Raising a lower bound a few operators at a time: 2 electrons in 3 orbitals of Ti(CH₃)Cl₂⁺ with its Ti–C bond stretched to 4.30 Å

Ti(CH₃)Cl₂⁺, trigonal planar at the metal, with its Ti–C bond stretched from 2.08 to 4.30 Å. Its heavy atoms lie in the yz plane. We keep 2 electrons in 3 localized RHF/def2-SVP orbitals, and freeze the other 62. Filled in the mean field: 1 = dx²−y²(Ti). Empty: 2 = py(C), 3 = sd(Ti).

Let a_p and b_p remove an up and a down electron from orbital p, and E_pq = a_p†a_q + b_p†b_q. Then H = Σ h_pq E_pq + ½ Σ (pq|rs) (E_pq E_rs − δ_qr E_ps) is defined by these rounded integrals, with h_pq = h_qp and (pq|rs) = (qp|rs) = (rs|pq). Any others are set to zero. That can drop small repulsion integrals, apart from their mean field, which we add to h. With that and the rounding, this H is only a model of the active space. Energies are in millihartree.
h11 = −1004, h22 = −619, h33 = −782, h12 = 117, h13 = −20, h23 = 37
(11|11) = 504, (11|22) = 230, (11|33) = 347, (22|22) = 522, (22|33) = 162, (33|33) = 303
(12|12) = 87, (13|13) = 19, (23|23) = 2
(11|12) = −117, (11|13) = 20, (11|23) = −8, (22|12) = 101, (22|13) = −6, (33|12) = −76, (33|13) = 17, (33|23) = −6
(12|13) = −12, (12|23) = 3, (13|23) = −6

E₀ is the lowest energy of this finite-basis H for 2 electrons with total spin 0. ⟨H⟩ is linear in the moments γ_pq = ⟨E_pq⟩ and Γ(pq|rs) = ⟨E_pq E_rs⟩ − δ_qr γ_ps, the spin-free one- and two-electron reduced density matrices (RDMs). As H is real, we can take the state to be real, with γ_pq = γ_qp and Γ(pq|rs) = Γ(rs|pq) = Γ(qp|sr). Minimizing ⟨H⟩ over all values of the moments that meet a chosen set of necessary conditions is a semidefinite program, and gives a lower bound (the variational 2-RDM method, or bootstrap).

Our operators are the excitations E_pq, the triplet excitations M_pq = √6 b_p†a_q, the singlet pairs S_pq = b_q a_p + b_p a_q, the triplet pairs T_pq = √6 a_q a_p, the hole pairs S† and T†, and c_p = √2 a_p and c†. The square roots only clear fractions. Averaging a state over all directions of its spin leaves γ and Γ unchanged, so we always do so, for trial states too. Then γ and Γ determine the averages of our operators' products. Normal ordering gives
⟨E_pq†E_rs⟩ = δ_pr γ_qs + Γ(qp|rs)
⟨M_pq†M_rs⟩ = 3δ_pr γ_qs − Γ(qp|rs) − 2Γ(qs|rp)
⟨S_pq†S_rs⟩ = Γ(pr|qs) + Γ(ps|qr)
For holes, add 2δ_pq w_rs + 2δ_rs w_pq − δ_ps w_rq − δ_rq w_ps to each Γ(pq|rs), where w = δ − γ.

The N-representability conditions that we impose are:
- Sum rules, two for the number of electrons and one for the total spin: R = Σ γ_pp − 2, R_pq = Σ_r Γ(pq|rr) − γ_pq and V_pq = Σ_r Γ(pr|rq) − γ_pq are zero.
- Box bounds: 0 ≤ γ_pp ≤ 2, 0 ≤ Γ(pp|qq) ≤ 4, and any other γ is within ±1 and Γ within ±2.
- ⟨A†A⟩ ≥ 0 for each single operator A above.
- The square O†O has ⟨O†O⟩ ≥ 0 for every real combination O of the operators in a chosen basis, so that their moment matrix ⟨A†B⟩ is positive semidefinite. It has a block for each type of operator, and the constant 1 counts as type E. Complete blocks give the P (S, T), Q (S†, T†) and G (E, M) conditions. With only two electrons, P alone would already be exact.

This H is small enough to diagonalize, so we do that first. To make a trial state, we take the main kets of the exact lowest state, and optimize and round their amplitudes. This trial state, which we don't normalize, gives an upper bound. In its kets, pq creates the singlet pair a_p†b_q† + a_q†b_p†, and pp creates a_p†b_p†.
ψ = 200|11⟩ + 53|12⟩ − 52|22⟩ + 22|23⟩ − 17|33⟩ − 14|13⟩
Its energy is U ≈ −1530.696, and its correlation energy, counted from its first ket, is 27. The orbitals hold 1.72, 0.24 and 0.04 electrons. By the gap we mean U minus the lower bound, and by a gain or loss a rise or fall of the lower bound. We also solve with complete blocks beforehand, and use that bound and E₀ to judge our progress and decide when to stop.

We start with the operators that come nearest to annihilating ψ, those whose ⟨A†A⟩ in ψ is under 0.1 times its average over all states with this number and spin:
Block E: E13, E23, E33
Block M: M13, M23, M33
Block S: S13, S33
Block T†: T12†
Block c: c3
The bound is then −2882.

At each step we look for single operators or small groups that would rule out the current minimizer, and shortlist them, mainly by cheap estimates that use ψ. We try each candidate by solving again, and keep the one that raises the bound most per operator. Those that we show or work through are picked afterwards: the winner, and a sample that favours large gains and violations. Choices are made before rounding, and ties or very near ties are broken arbitrarily. Gains, losses and computed bounds follow from the rounded gaps, so a very small gain or loss shows as zero. Moments, matrix entries, weights and other diagnostics are each rounded from unrounded values, so they can disagree in the last digits, or show as zero when small. Numbers are computed in floating point unless they are called proved. Proved bounds are rounded outwards, and the windows between them come from the printed numbers, as do percentages. By the minimizer we mean the optimal moments, taken near their analytic centre if they aren't unique.

The dual solution is a certificate: it writes ⟨H⟩ as the bound plus nonnegative terms, such as weighted squares. A term's slack is its value in ψ, so the slacks add up to the gap and show where the bound, or ψ, falls short. In a tight certificate, an operator's square can therefore have a large weight only if the operator nearly annihilates ψ. A certificate's split into squares isn't unique, so squares that we quote in different places can come from different splits.

Step 1. The gap is 1351. We try 25 candidates, and show 14.
Terms with most slack, taking at most one from each block: 436(2 + Γ(12|22)) has 824.
(a) The minimizer has γ23 = −1 (−0.09 in ψ; coefficient 74 in ⟨H⟩, counting every term with this moment), Γ(11|23) = 1 (−0.03 in ψ; coefficient −16 in ⟨H⟩), Γ(12|31) = 1 (−0.03 in ψ; coefficient −24 in ⟨H⟩), γ22 = 0, γ33 = 0, Γ(11|22) = 0, Γ(11|33) = 0, Γ(12|21) = 0 and Γ(13|31) = 0. For O = M12 + M13,
⟨O†O⟩ = [3γ22 − 2Γ(11|22) − Γ(12|21)] + [3γ33 − 2Γ(11|33) − Γ(13|31)] + 2[3γ23 − 2Γ(11|23) − Γ(12|31)] = 0.00 + 0.00 − 12.00 = −12.00, against 0.1 in ψ.
Adding M12 would constrain γ23 and Γ(12|32), whose box-bound terms have slack 31 + 12 = 43. It gains 92.
(b) The minimizer has Γ(22|23) = −2 (−0.05 in ψ; coefficient 0 in ⟨H⟩) and Γ(12|32) = −2 (0.03 in ψ; coefficient 6 in ⟨H⟩). For A = E22, B = E23, C = E12 and D = E31,
⟨A†A⟩ = γ22 + Γ(22|22) = 0
⟨A†B⟩ = γ23 + Γ(22|23) = −3, ⟨B†B⟩ = γ33 + Γ(23|32) = 0
⟨A†C⟩ = Γ(12|22) = −2, ⟨B†C⟩ = Γ(12|32) = −2, ⟨C†C⟩ = γ22 + Γ(12|21) = 0
⟨A†D⟩ = Γ(13|22) = 2, ⟨B†D⟩ = Γ(13|23) = 2, ⟨C†D⟩ = Γ(12|13) = 2, ⟨D†D⟩ = γ11 + Γ(13|31) = 2
So O = A + B + 0.9C − 0.7D has ⟨O†O⟩ = −20, against 0.9 in ψ.
Adding E12, E22 and E31 would constrain Γ(12|22), Γ(22|23), Γ(13|22), Γ(12|13) and 4 more, whose box-bound terms have slack 824 + 78 + 45 + 44 + 103 = 1094. They gain 715, and separately they gain 12, 200 and 49.
Gains from other candidates: E22 → 200; E22 and E32 → 234; E31 → 49; M22 → 132; M31 → 59; M32 → 62; S11 → 67; S12 → 64; S11† and S22† → 100; T13† → 34; T23† → 0; c2 → 34.
We keep E12, E22 and E31.

In tables, O combines the new operators, and perhaps some already in the basis, so that its square has a negative average at the minimizer.

Step 2. The gap is 636. We try 22 candidates, and show 9.
Slack in each block or other part of the certificate, leaving out any that rounds to zero: box bounds 375, single operators 164, E 95, M 1, S 1.
The off-diagonal moments that lower the minimizer's energy most, relative to ψ, are Γ(12|22) = −2 (−0.11 in ψ; coefficient 202 in ⟨H⟩), Γ(11|12) = 1.47 (0.42 in ψ; coefficient −234 in ⟨H⟩) and γ12 = −0.55 (0.30 in ψ; coefficient 234 in ⟨H⟩).
The minimizer has Γ(12|32) = 0.30 (0.03 in ψ; coefficient 6 in ⟨H⟩), γ22 = 1.34, γ33 = 0.03, Γ(11|22) = 0.63, Γ(12|21) = 0.63, Γ(22|33) = 0.02 and Γ(23|32) = 0.02. For O = M23 + 0.4 M12,
⟨O†O⟩ = [3γ33 − 2Γ(22|33) − Γ(23|32)] + 0.16[3γ22 − 2Γ(11|22) − Γ(12|21)] − 2.4Γ(12|32) = 0.03 + 0.34 − 0.72 = −0.35, against 0.050 in ψ.
Adding M12 gains 4.
Other candidates:
add | O | ⟨O†O⟩ | in ψ | gain
1 | E22 + 0.7 E12 − 0.7 | −0.65 | 0.22 | 71
E21 | E21 + 0.9 E22 + 0.8 E12 | −6.5 | 1.9 | 280
M11, M12, M22 | M12 + 0.6 M11 − 0.6 M22 | −10 | 0.1 | 411
M12, M21 | M21 − 0.8 M12 | −8.2 | 3.1 | 172
M32 | M23 − 0.7 M32 | −6.4 | 0.53 | 4
S22 | S33 + 0.8 S22 | −5.5 | 0.27 | 8
S11†, S12† | S11† − S12† | −5.3 | 0.09 | 232
S12†, S22†, S33† | S22† + 0.6 S12† + 0.5 S33† | −6.0 | 3.4 | 77
We keep E21, which moves an electron from dx²−y²(Ti) to py(C). The new certificate has E21 in the square of E22 + 0.74 E12 + 0.43 E21 − 0.12 E31 + …, with weight 136, and its cross terms with E21 supply 117 of the coefficient 234 of γ12 in ⟨H⟩.

Step 3. The gap is 356. We try 22 candidates, and show 9.
Slack by part: box bounds 229, single operators 42, E 84, S 1.
Terms with most slack: 117(2 − Γ(11|12)) has 184; the square of E22 + 0.75 E12 + 0.43 E21 − 0.11 E31 + … with weight 133 has 81.
(a) The minimizer has Γ(23|23) = −2 (0.04 in ψ; coefficient 2 in ⟨H⟩), γ22 = 0.99, γ33 = 0.02, Γ(22|33) = 0.01 and Γ(23|32) = 0.01. For O = M23 − 0.8 M32,
⟨O†O⟩ = [3γ33 − 2Γ(22|33) − Γ(23|32)] + 0.64[3γ22 − 2Γ(22|33) − Γ(23|32)] + 4.8Γ(23|23) = 0.03 + 1.88 − 9.60 = −7.69, against 0.65 in ψ.
Adding M32 would constrain Γ(23|23), whose box-bound term has slack 4. It gains 3. The new minimizer satisfies this square mainly by moving Γ(23|23) from −2 to −0.05.
(b) The minimizer has Γ(12|22) = −1.14 (−0.11 in ψ; coefficient 202 in ⟨H⟩), γ12 = 0.85 (0.30 in ψ; coefficient 234 in ⟨H⟩), Γ(12|21) = 0.98 and Γ(22|22) = 0. For O = E22 + 0.7 E12 − 0.9,
⟨O†O⟩ = [γ22 + Γ(22|22)] + 0.49[γ22 + Γ(12|21)] + 0.81 + 1.4Γ(12|22) − 1.8γ22 − 1.26γ12 = 0.99 + 0.97 + 0.81 − 1.60 − 1.78 − 1.07 = −1.68, against 0.36 in ψ.
Adding the constant gains 278.
Gains from other candidates: E11 → 278; E32 → 5; M11, M21 and M22 → 187; M21 → 0; S11 → 1; S22 → 4; S11† and S12† → 102.
We keep the constant.

Step 4. The gap is 78.4. We try 15 candidates.
Slack by part: box bounds 6, single operators 2, E 69, S 1.
Terms with most slack: the square of E22 + 0.52 E12 + 0.33 E21 − 0.39 + … with weight 257 has 66.
As a check, we then solve for each operator not yet in block E, with these gains: E11 → 0.0; E32 → 4.7.
And for each not yet in block M: M11 → 0.0; M12 → 0.6; M21 → 0.6; M22 → 0.0; M31 → 0.7; M32 → 4.2.
And for each not yet in block S: S11 → 0.8; S12 → 0.2; S22 → 4.6; S23 → 0.1.
The best of these is also the best of our candidates. We keep E32, which moves an electron from py(C) to sd(Ti). The new certificate has E32 in the square of E22 + 0.57 E12 − 0.11 E23 − 0.06 E32 − 0.43 + …, with weight 149, and its cross terms with E32 supply all of the coefficient 2 of Γ(23|23) in ⟨H⟩.

If a square averages to −v at the minimizer, forcing it up to zero should raise the bound by about kv²/2, where k is its stiffness. A new operator often gains more than that, since it allows other squares too. One extra solve gives the stiffness of every square: 1/k = gᵀ(∇²Φ)⁻¹g, where g is the gradient of that average with respect to the independent moments, and Φ = −μ Σ log det is the interior-point solver's barrier, summed over the blocks and scalar inequalities, at the central path's point with μ = gap/200. These estimates can be a poor guide, so we leave them out at steps where box bounds account for much of the gap.

Step 5. The gap is 73.7. We try 18 candidates, and show 11.
(a) The minimizer has Γ(11|11) = 1.05 (1.60 in ψ), γ11 = 1.51, γ22 = 0.45, Γ(12|12) = −0.57 and Γ(22|22) = 0. For O = S11† + 0.4 S22†,
⟨O†O⟩ = [4 − 4γ11 + 2Γ(11|11)] + 0.16[4 − 4γ22 + 2Γ(22|22)] + 1.6Γ(12|12) = 0.06 + 0.35 − 0.91 = −0.50, against 0.17 in ψ.
Adding S11† and S22† would give the enlarged matrix the lowest eigenvalue −0.43, whose eigenvector's square has stiffness 7.3, which suggests a gain of 0.7. They gain 1.4. The new minimizer satisfies this square mainly by moving Γ(12|12) from −0.57 to −0.33.
(b) The minimizer has Γ(12|22) = −0.29 (−0.11 in ψ; coefficient 202 in ⟨H⟩), Γ(11|22) = 0.43 and Γ(12|21) = 0.43. For O = S22 + 0.5 S12,
⟨O†O⟩ = 2Γ(22|22) + 0.25[Γ(11|22) + Γ(12|21)] + 2Γ(12|22) = 0.00 + 0.22 − 0.58 = −0.36, against 0.052 in ψ.
Adding S12 and S22 would give eigenvalue −0.42 and stiffness 23, so we expect 2.0. They gain 26.9, and separately they gain 0.0 and 1.0.
Gains from other candidates: M11, M12 and M21 → 39.7; M12 → 1.0; M12 and M21 → 3.5; M12, M21 and M22 → 39.7; M12 and M22 → 18.1; M31 → 0.5; S11 and S22 → 4.5; S22 → 1.0; S11† and S12† → 6.6.
We keep S12 and S22.

Step 6. The gap is 46.8. We try 12 candidates, and show 7.
Slack by part: box bounds 0.6, single operators 0.6, E 35.0, S 10.6.
Terms with most slack: the square of E12 + 0.95 E22 + 0.65 E21 + 0.64 E33 + … with weight 67 has 33; the square of S22 + 0.43 S12 + 0.11 S33 + 0.03 S13 with weight 131 has 11.
(a) The minimizer has Γ(12|12) = −1.05 (−0.42 in ψ; coefficient 87 in ⟨H⟩), Γ(11|11) = 1.02 (1.60 in ψ), γ11 = 1.48, γ22 = 0.46 and Γ(22|22) = 0.07. For O = S11† + 0.6 S22†,
⟨O†O⟩ = [4 − 4γ11 + 2Γ(11|11)] + 0.36[4 − 4γ22 + 2Γ(22|22)] + 2.4Γ(12|12) = 0.12 + 0.83 − 2.52 = −1.57, against 0.49 in ψ.
Adding S11† and S22† would give eigenvalue −1.1 and stiffness 28, so we expect 17. They gain 24.2.
(b) For O = S22 + 0.6 S11,
⟨O†O⟩ = 2Γ(22|22) + 0.72Γ(11|11) + 2.4Γ(12|12) = 0.14 + 0.73 − 2.52 = −1.65, against 0.37 in ψ.
Adding S11 would give eigenvalue −1.3 and stiffness 28, so we expect 24. It gains 43.5.
(c) The minimizer has Γ(13|13) = −0.36 (−0.14 in ψ; coefficient 19 in ⟨H⟩) and Γ(11|33) = 0.06 (0.01 in ψ). For A = M13, B = M21 and C = M31,
⟨A†A⟩ = 3γ33 − 2Γ(11|33) − Γ(13|31) = 0.01
⟨A†B⟩ = −3Γ(12|13) = −0.70, ⟨B†B⟩ = 3γ11 − 2Γ(11|22) − Γ(12|21) = 3.26
⟨A†C⟩ = −3Γ(13|13) = 1.08, ⟨B†C⟩ = −2Γ(11|23) − Γ(12|31) = 0.26, ⟨C†C⟩ = 3γ11 − 2Γ(11|33) − Γ(13|31) = 4.25
So O = A + 0.2B − 0.2C has ⟨O†O⟩ = −0.42, against 0.11 in ψ.
Adding M21 and M31 would give eigenvalue −0.40 and stiffness 20, so we expect 1.6. They gain 3.3, and separately they gain 1.1 and 2.2.
Gains from other candidates: M12 → 0.9; M12 and M21 → 39.8; M31 → 2.2; S23 → 1.3.
We keep S11, which takes a singlet pair from dx²−y²(Ti). To see why S22 and S11 go together, note that S22|22⟩ = S11|11⟩. These kets have amplitudes −52 and 200 in ψ, so they cancel in S22 + 0.26 S11. Its square averages to 0 in ψ, against 0.22 for S22 alone. The new certificate has S11 in the square of S22 + 0.55 S12 + 0.2 S33 + 0.16 S11 + …, with weight 106, and its cross terms with S11 supply 67 of the coefficient 87 of Γ(12|12) in ⟨H⟩.

Step 7. The gap is 3.28. We try 14 candidates, and show 9.
Slack by part: box bounds 0.53, single operators 0.54, E 1.92, M 0.06, S 0.23.
add | lowest eigenvector of the enlarged matrix | eigenvalue −v | eigenvector's square in ψ | k | kv²/2 | gain
M11, M12, M32 | 0.6 M12 + 0.6 M11 − 0.4 M13 + 0.3 M32 + … | −0.17 | 0.016 | 82 | 1.2 | 3.25
M12, M22, M32 | 0.6 M22 + 0.5 M13 − 0.4 M12 − 0.4 M32 + … | −0.19 | 0.001 | 85 | 1.5 | 3.25
M21 | 0.9 M13 − 0.5 M23 + 0.3 M33 + 0.07 M21 | −0.014 | 0.015 | 320 | 0.03 | 0.06
M22 | 0.8 M13 + 0.6 M22 + 0.05 M33 | −0.11 | 0.059 | 120 | 0.73 | 0.71
M31 | 0.9 M13 − 0.4 M23 + 0.2 M33 − 0.1 M31 | −0.047 | 0.040 | 630 | 0.70 | 0.32
M32 | 0.8 M13 − 0.5 M23 − 0.3 M32 − 0.05 M33 | −0.024 | 0.015 | 260 | 0.07 | 0.09
S23 | 0.8 S23 − 0.5 S12 − 0.2 S22 + 0.2 S13 + … | −0.16 | 0.002 | 220 | 2.8 | 3.28
S11†, S12†, S13† | 0.7 S11† − 0.6 S12† + 0.4 S13† | −0.10 | 0.011 | 280 | 1.4 | 0.95
S11†, S12†, S33† | 0.8 S11† − 0.6 S12† + 0.08 S33† | −0.038 | 0.052 | 760 | 0.55 | 0.41
We keep S23, which takes a singlet pair from py(C) and sd(Ti). Note that S23|23⟩ = S11|11⟩. These kets have amplitudes 22 and 200 in ψ, so they cancel in S23 − 0.11 S11. Its square averages to 0 in ψ, against 0.039 for S23 alone. The new certificate has S23 in the square of S23 + 0.13 S13 + 0.11 S22 − 0.04 S11 + …, with weight 107, and its cross terms with S23 supply −19 of the coefficient −24 of Γ(12|13) in ⟨H⟩.

With 10 operators added, the bound is −1530.700 and the gap is 0.004. We stop here, because little is left to gain in this way.

Completing every block, which gives all of P, Q and G, would leave a gap of 0.004. Adding the T1 and T2 conditions as well, ⟨O†O + OO†⟩ ≥ 0 for every cubic O, would leave 0.004.

To see which of the first 6 choices still matter, we take each out of the final basis in turn:
operators | gain when added | loss if removed now
E12, E22, E31 | 715 | 0.000
E21 | 280 | 0.000
1 | 278 | 0.000
E32 | 4.7 | 0.000
S12, S22 | 26.9 | 71.6
S11 | 43.5 | 45.5

For a proof in whole numbers, we take the conditions that we chose, and leave out operators or split blocks wherever that loses little. We then search for whole numbers near their sum-of-squares certificate for 20⟨H⟩, by lattice reduction and simulated annealing, having found nothing good enough for 10⟨H⟩. Each Gram matrix Z below is given by its lower triangle. It is positive semidefinite, since in Gaussian elimination every pivot is positive, and so Σ Z_AB ⟨A†B⟩ ≥ 0.

S22: 4074
S23: 370 2935
S12: 2180 −230 2248
S33: 10 310 −60 1346
S13: 30 350 170 −30 1105
S11: 435 −120 0 95 0 134
Pivots: 4074, 2901, 1018, 1313, 1019, 0.55

Sum rules: −15308 R + 3941 R11 − 3740 R12 + 220 R13 − 1589 R22 − 660 R23 + 1894 R33 + 831 V11 − 940 V12 + 580 V13 − 1339 V22 − 820 V23 − 1556 V33
Subtract the averages of all these from 20⟨H⟩. For example, these coefficients of 20⟨H⟩ split as follows:
γ12: 4680 = 4680 (sum rules)
γ13: −800 = −800 (sum rules)
γ23: 1480 = 1480 (sum rules)
Γ(11|12): −4680 = −4680 (sum rules)
Γ(11|13): 800 = 800 (sum rules)
Γ(12|12): 1740 = 1740 (S)
Γ(12|13): −480 = −480 (S)
Γ(12|21): 1740 = 2248 (S) − 508 (sum rules)
Γ(12|22): 4040 = 8720 (S) − 4680 (sum rules)
Γ(13|13): 380 = 380 (S)
The remainder is −30616 + 6γ33, which by the box bounds is at least −30616.
So E₀ ≥ −30616/20. The computed bound was −1530.700, so this shorter proof gives up 0.100.

With the trial state, we have proved −1530.800 ≤ E₀ ≤ −1530.695, a window of 0.105, or 0.39% of ψ's correlation energy. Our earlier diagonalization gave E₀ ≈ −1530.700, so the lower bound is off by 0.100 and the upper by 0.005.